Ground-state phase diagram of the hard-core lattice gas on the 1/5-depleted square lattice

The infinite 1/5-depleted square lattice consists of the integer points (x, y) with x + 2y not divisible by 5, with metric R² = x² + y². Each site has an occupation n = 0 or 1, and H = Σ V nᵢnⱼ − Σ μ nᵢ, counting each pair once, with couplings labelled by symmetry class. No two particles may form a pair of class 1 or 1′.

class | R² | example | pairs per site
1 | 1 | (1,0) to (2,0) | 1
1′ | 1 | (0,1) to (1,1) | 1/2
2 | 2 | (1,0) to (0,1), ends share no class-1 neighbours | 1
2′ | 2 | (1,0) to (2,1), ends share 2 class-1 neighbours | 1/2
3 | 4 | (1,0) to (3,0), a site at its midpoint | 1

Bound the ground-state energy per site, E₀, for all real V₂, V₂′, V₃ and μ.

With spatial averages θ = ⟨n⟩ and P = ⟨nᵢnⱼ⟩, the energy per site is E = −μθ + V₂P₂ + (1/2)V₂′P₂′ + V₃P₃. An inequality that holds in every state of a small cluster can be averaged over all the cluster's symmetry images. That makes it a linear constraint on these moments in any configuration, periodic or not. Below, a, b, c, … are the values on a cluster's sites, in order, and brackets give the classes of their pairs.

On the right triangle a (1,0), b (0,1), c (2,1) [ab in class 2; ac in 2′; bc in 3], the integer N = b+c−a has ⟨N⟩ = θ and ⟨N²⟩ = 3θ − 2P₂ − 2P₂′ + 2P₃, so N(N−1) ≥ 0 gives L₁ = θ − P₂ − P₂′ + P₃ ≥ 0.
On the sites of L₁, (a−b+c)(a−b+c−1) ≥ 0 gives L₂ = θ − P₂ + P₂′ − P₃ ≥ 0.
On the sites of L₁, (a+b−c)(a+b−c−1) ≥ 0 gives L₃ = θ + P₂ − P₂′ − P₃ ≥ 0.
On the straight row a (1,0), b (2,0), c (3,0) [ab, bc excluded; ac in 3], (a+b+c−1)(a+b+c−2) ≥ 0 gives L₄ = 1 − 3θ + P₃ ≥ 0.
On (1,0), (0,1), (1,1) [ac, bc excluded; ab in 2], (a+b+c−1)(a+b+c−2) ≥ 0 gives L₅ = 1 − 3θ + P₂ ≥ 0.
On the square a (1,0), b (2,0), c (1,1), d (2,1) [ab, ac, bd, cd excluded; ad, bc in 2′], N = a+b+c+d has ⟨N⟩ = 4θ and ⟨N²⟩ = 4θ + 4P₂′, so (N−1)(N−2) ≥ 0 gives L₆ = 1 − 4θ + 2P₂′ ≥ 0.
On a (0,−1), b (−1,0), c (1,0), d (−1,1), e (0,1), f (1,1) [bd, cf, de, ef excluded; be, ce in 2; df in 3; ae, bc in a further class 3′, with R² = 4; ad, bf in a further class 4, with R² = 5; af, cd in a further class 4′, with R² = 5], L₇ = ⟨bce + (1−b)(1−c)(1−d)(1−e)(1−f) + a(1−d)(1−e)(1−f) + df(1−a)⟩ = 1 − 4θ + 2P₂ + 2P₃ ≥ 0.

These, with the obvious P₂ ≥ 0, P₂′ ≥ 0 and P₃ ≥ 0, enclose a polytope with 10 vertices. As E is linear, its least value at a vertex bounds E₀ from below.

vertex | k with Lₖ = 0 | θ | P₂ | P₂′ | P₃ | E
I | 6, 7 | 1/4 | 0 | 0 | 0 | −μ/4
II | 1, 2, 3 | 0 | 0 | 0 | 0 | 0
III | 1, 2, 3, 4, 5, 6 | 1/2 | 1/2 | 1/2 | 1/2 | (2V₂ + V₂′ + 2V₃ − 2μ)/4
IV | 4, 5, 6, 7 | 3/8 | 1/8 | 1/4 | 1/8 | (V₂ + V₂′ + V₃ − 3μ)/8
V | 1, 3, 7 | 1/4 | 0 | 1/4 | 0 | (V₂′ − 2μ)/8
VI | 1, 4, 6, 7 | 1/3 | 1/6 | 1/6 | 0 | (2V₂ + V₂′ − 4μ)/12
VII | 3, 5, 6, 7 | 1/3 | 0 | 1/6 | 1/6 | (V₂′ + 2V₃ − 4μ)/12
VIII | 1, 3, 4, 5, 7 | 3/8 | 1/8 | 3/8 | 1/8 | (2V₂ + 3V₂′ + 2V₃ − 6μ)/16
IX | 1, 2, 6 | 1/4 | 1/4 | 0 | 0 | (V₂ − μ)/4
X | 2, 3, 6 | 1/4 | 0 | 0 | 1/4 | (V₃ − μ)/4

Periodic structures realize these:
I: particles only where 2x − y ≡ 1 mod 5 (4-site cell).
II: the empty lattice.
III: particles only where x + y ≡ 0 mod 2 (8-site cell).
IV: particles only where 2x − y ≡ 1, 4, 8 mod 10 (8-site cell).
V: particles only where 3x + y ≡ 2, 8 mod 10 (8-site cell).
VI: particles only where x + y ≡ 0 mod 3 (12-site cell).
VII: particles only where 2x − y ≡ 1, 4, 8, 12 mod 15 (12-site cell).
VIII: particles only at (1,0), (3,0), (0,1), (2,1), (1,3), (0,4), with periods (4,−2), (2,4) (16-site cell).
IX: particles only at (0,−1), (−1,0), (1,0), (0,1), with periods (4,−2), (2,4) (16-site cell).
X: particles only at (0,−1), (0,1), (2,1), (0,3), with periods (4,−2), (2,4) (16-site cell).

As all 10 are realized, the bound is always exact. A realized vertex is a ground state wherever no adjacent vertex (in brackets) is lower, for example:
VIII: 6V₂ + V₂′ + 6V₃ ≥ 2μ (III), V₂′ ≤ 0 (IV), 2μ ≥ 2V₂ + V₂′ + 2V₃ (V), 2V₂ + 2μ ≥ 5V₂′ + 6V₃ (VI), 2V₃ + 2μ ≥ 6V₂ + 5V₂′ (VII).
IX: V₂ ≤ 0 (I), μ ≥ V₂ (II), V₂ + V₂′ + 2V₃ ≥ μ (III), V₂′ ≥ V₂ + μ (VI), V₃ ≥ V₂ (X).
X: V₃ ≤ 0 (I), μ ≥ V₃ (II), 2V₂ + V₂′ + V₃ ≥ μ (III), V₂′ ≥ V₃ + μ (VII), V₂ ≥ V₃ (IX).

The last table starts from the box in which each moment has its own range, and admits the Lₖ by cluster size. It counts the region's vertices and those that a structure realizes. The searches whose results were kept took 0.08 s, with candidate clusters and inequalities already listed.

inequalities | vertices | realized | relative volume
none | 16 | 1 | 737
up to 3 sites | 7 | 2 | 1.82
up to 4 sites | 9 | 7 | 1.06
up to 6 sites | 10 | 10 | 1.00